Is there a bond in the 4dσ state of CH⁶⁺?

An electron in ℝ³ has H = −½Δ − 6/r_A − 1/r_B in atomic units, with A and B fixed R apart. In ξ = (r_A+r_B)/R and η = (r_B−r_A)/R, the level that becomes 4d in the united atom, 4dσ, has axial angular momentum m = 0, one node in ξ and 2 nodes in η. With its energy E(R), does W = E + 6/R have a well, or dip under its limit at infinite R?

Bounds are rounded outwards (lower ones down, upper ones up), with distances after "good to" rounded up. The percentage and the limit on t come from the printed numbers, and are rounded down.

2sσ, 3pσ and 4dσ never cross, so at large R they end at −9/2 (n = 2 on A), −2 (n = 3 on A) and −9/8 (n = 4 on A), 4dσ with parabolic numbers n₁ = 1, n₂ = 2. There W ≈ −9/8 + 5/R − 1/R² + 2/R³ (uncertified), which repels at long range through the charges 1 and 5 of the fragments.

With E = −2p²/R², 2r_Ar_B(H−E) is the sum of X = −∂(ξ²−1)∂ + p²(ξ²−1) − 7Rξ on ξ > 1 and Y = −∂(1−η²)∂ + p²(1−η²) − 5Rη on |η| < 1. X's second eigenvalue α and Y's third β grow with p and cancel at the level, so 4dσ lies above a trial energy exactly when α + β > 0 there. On Laguerre and Legendre series, X and Y are diagonal plus a sum of squares. Dropping the squares beyond a cut gives exact floors under α and β, and zeroing the coefficients beyond it gives ceilings. At R = 36.9, cuts at N Laguerre and L Legendre terms give:
N | L | W ≥ | W ≤ | above −9/8?
3 | 14 | −2.141 | −0.793 | undecided
3 | 16 | −1.144 | −0.892 | undecided
3 | 18 | −1.092 | −0.953 | yes
3 | 20 | −1.023 | −0.980 | yes
3 | 23 | −0.993 | −0.989 | yes
3 | 26 | −0.991 | −0.990 | yes

By the virial theorem the product RE falls as R grows, with slope −⟨−½Δ⟩. So a floor under E at R keeps W ≥ −9/8 inwards as far as (RE + 6)/(−9/8). From R = 50:
E(50) ≥ −1.146, so RW ≥ 50×(−1.146) + 6 = −51.3, good to 45.6.
E(45.6) ≥ −1.15, so RW ≥ 45.6×(−1.15) + 6 = −46.44, good to 41.3.
E(41.3) ≥ −1.15, so RW ≥ 41.3×(−1.15) + 6 = −41.495, good to 36.9.
E(36.9) ≥ −1.16, so RW ≥ 36.9×(−1.16) + 6 = −36.804, good to 32.8.
E(32.8) ≥ −1.16, so RW ≥ 32.8×(−1.16) + 6 = −32.048, good to 28.5.
E(28.5) ≥ −1.17, so RW ≥ 28.5×(−1.17) + 6 = −27.345, good to 24.4.
E(24.4) ≥ −1.17, so RW ≥ 24.4×(−1.17) + 6 = −22.548, good to 20.1.
E(20.1) ≥ −1.18, so RW ≥ 20.1×(−1.18) + 6 = −17.718, good to 15.8.
E(15.8) ≥ −1.2, so RW ≥ 15.8×(−1.2) + 6 = −12.96, good to 11.6.
E(11.6) ≥ −1.22, so RW ≥ 11.6×(−1.22) + 6 = −8.152, good to 7.3.
E(7.3) ≥ −1.28, so RW ≥ 7.3×(−1.28) + 6 = −3.344, good to 3.
E(3) ≥ −1.49, so RW ≥ 3×(−1.49) + 6 = 1.53, which isn't negative.
These 12 steps (70 ms) prove W ≥ −9/8 for all R ≤ 50. They exclude neither a well above −9/8 nor one beyond 50. The 5/R alone would allow steps of 5/(9/8) ≈ 4.44; the first is 4.4, and the shortest but the last 4.1.

At R = 36.9, E ≤ −1.1527 lies at least 0.0277 under −9/8, which is at least 17% of the repulsion 6/36.9. Multiplying both charges by t and dividing R by t multiplies E by t² and the repulsion by t³, so 4dσ would dip under its limit for t < 0.17.